Extended Bose–Hubbard model on the body-centred cubic lattice at fixed chemical potential: moment bootstrap

Each site of the infinite body-centred cubic lattice holds any number of bosons, n = b†b. A site has 8 neighbours.
H = −Σ_⟨ij⟩ (b_i†b_j + h.c.) + (1/3) Σ_⟨ij⟩ n_i n_j + 3 Σ n_i(n_i − 1) − Σ n_i.
Bound e, the lowest energy per site over all particle numbers.

Bounds and proved ranges are rounded outwards (lower ends down, upper ends up). Gaps come from the rounded bounds.

For a first lower bound, dropping (b_i − b_j)†(b_i − b_j) ≥ 0 and n_i n_j ≥ 0 from every bond leaves 3n(n − 1) − 9n on each site. For n = 0, 1, 2, … this convex function starts 0, −9, −12, −9, 0, so e ≥ −12.

Trial states give the upper bounds −5.427 from a mean-field product with ⟨n⟩ = 1.18 and |⟨b⟩| = 1.05; −5.449 from a product of clusters of 4 sites.

The bootstrap works with the moments of a large periodic lattice's ground state, which stays a ground state when averaged over the space group, complex conjugation and the global phase. Let 1 be a neighbour of site 0, and average over the choices. Then
e = −⟨n⟩ + 3⟨b†²b²⟩ − 8⟨b₀†b₁⟩ + (4/3)⟨n₀n₁⟩.
Minimizing this under constraints that the ground state obeys gives a lower bound. For any operators O, the matrix ⟨O†O′⟩ is positive (positivity), and ⟨[H, O]⟩ = 0 (stationarity). As no O can lower the energy, the matrix G(O, O′) = ½⟨O†[H, O′] + O′†[H, O]⟩ is positive too (stability). For example,
G(b, b) = ⟨n⟩ − 6⟨b†²b²⟩ + 8⟨b₀†b₁⟩ − (8/3)⟨n₀n₁⟩
G(b†, b†) = −1 + (41/3)⟨n⟩ + 6⟨b†²b²⟩ − 8⟨b₀†b₁⟩ + (8/3)⟨n₀n₁⟩
G(n, n) = 8⟨b₀†b₁⟩
G(b², b²) = −4⟨b†²b²⟩ − 12⟨b†³b³⟩ + 16⟨b₀†²b₀b₁⟩ − (16/3)⟨b₀†²b₁†b₀²b₁⟩
G(b†b², b†b²) = −5⟨b†²b²⟩ − 17⟨b†³b³⟩ − 6⟨b†⁴b⁴⟩ + 16⟨b₀†²b₀b₁⟩ − (8/3)⟨b₀†²b₁†b₀²b₁⟩ + 8⟨b₀†³b₀²b₁⟩ − (8/3)⟨b₀†³b₁†b₀³b₁⟩
G(b†², b†²) = 8 + (296/3)⟨n⟩ + 76⟨b†²b²⟩ + 12⟨b†³b³⟩ − 32⟨b₀†b₁⟩ + (64/3)⟨n₀n₁⟩ − 16⟨b₀†²b₀b₁⟩ + (16/3)⟨b₀†²b₁†b₀²b₁⟩
G(b, b†b²) = −5⟨b†²b²⟩ − 6⟨b†³b³⟩ + 8⟨b₀†²b₀b₁⟩ − (8/3)⟨b₀†²b₁†b₀²b₁⟩

The first rung is positivity for the operators 1, b₀², b₀³, and b, b† and n on site 0 and its 8 neighbours. Later rungs add stationarity and stability, which grow with the moments in use, and these groups of operators with their adjoints (not counting any that the first rung has):
hops (16 operators): b_i†b_j, n_j on bonds at site 0
cubics (82 operators): b_i, n_i b_i, n_i b_j, b_i†b_j² on the hops' bonds
pairs (33 operators): b_i², b_i b_j there
quartics (49 operators): b_i†²b_i², b_i†²b_i b_j, n_i n_j there
integers: ⟨O†(n₀ − m)(n₀ − m − 1)O′⟩ is positive, for m = 0…3 and O of degree 2 or less
Each dual certificate is checked in interval arithmetic. Its residual is controlled by a priori bounds ⟨b†ᵏbᵏ⟩ ≤ 2.5, 3.8, 6.5, 13, … for k = 1, 2, …, which follow from G(bᵏ, bᵏ) ≥ 0.

Each row keeps the earlier constraints. Where there was a choice, the first column shows the gap that each candidate would leave, and the best was taken. Gaps to −5.449 are relative to the size of the best trial state's hopping energy, which is 8.90.
gap if added | added | moments | largest matrix | e ≥ | gap | seconds (other candidates excluded)
– | first rung | 11 | 10 | −8.308 | 32% | 0.03
– | stationarity and stability | 30 | 10 | −8.308 | 32% | 0.04
hops 6.4%, cubics 11%, pairs 32%, quartics 28%, integers 28% | hops | 124 | 26 | −6.022 | 6.4% | 0.2
cubics 4.2%, pairs 5.4%, quartics 4.3%, integers 6.4% | cubics | 157 | 50 | −5.826 | 4.2% | 0.3
pairs 4.0%, quartics 3.7%, integers 4.0% | quartics | 930 | 75 | −5.775 | 3.7% | 7
pairs 3.7%, integers 3.7% | pairs | 930 | 75 | −5.775 | 3.7% | 9
– | integers | 930 | 75 | −5.775 | 3.7% | 12
The last rung has 34 stationarity equations. Its gap is 5.7% without stability, 5.2% without hops, 4.0% without quartics, 3.9% without cubics and still 3.7% without any one of stationarity, pairs or integers.

Some optimal moments of the first and last rungs follow. They are uncertified, and quantities at an optimum use their unrounded values. Extremizing a moment on the last rung, with the energy held below the best trial state's, proves a range for it. A dash marks a first-rung moment that isn't in e, or a range that wasn't calculated.
moment | first rung | last rung | proved range
⟨n⟩ | 1.38 | 1.20 | 1.08 to 1.26
⟨b†²b²⟩ | 0.53 | 0.93 | 0.71 to 1.05
⟨b₀†b₁⟩ | 1.38 | 1.15 | 1.00 to 1.21
⟨n₀n₁⟩ | 1.917 | 1.358 | –
⟨b†³b³⟩ | – | 0.468 | –
At the last optimum, G(b, b†b²)² ≤ G(b, b) G(b†b², b†b²) reads 1.37² ≤ 1.16 × 5.24. The density is strictly between 1 and 2, which excludes a Mott insulator of integer filling. In all, −5.775 ≤ e ≤ −5.449. Fitted to the last rung's moments, the operator A ≈ b₀ + 0.28n₀b₀ − 0.16 Σ_j b_j + 0.0098n₀ Σ_j b_j − 0.012 Σ_j n_j b_j has ⟨A†A⟩ = 0.000052 before rounding, against 1.2 for its first term alone, so its square is a nearly tight constraint.

With stationarity, stability, hops, cubics and quartics added, at other chemical potentials:
coefficient of Σ n | e ≥ | trial state's e | ⟨n⟩
2 | −2.72 | −2.46 | 0.69 to 0.90
1/2 | −4.11 | −3.81 | 0.88 to 1.08
−5/2 | −7.72 | −7.35 | 1.26 to 1.45
−4 | −9.93 | −9.53 | 1.44 to 1.63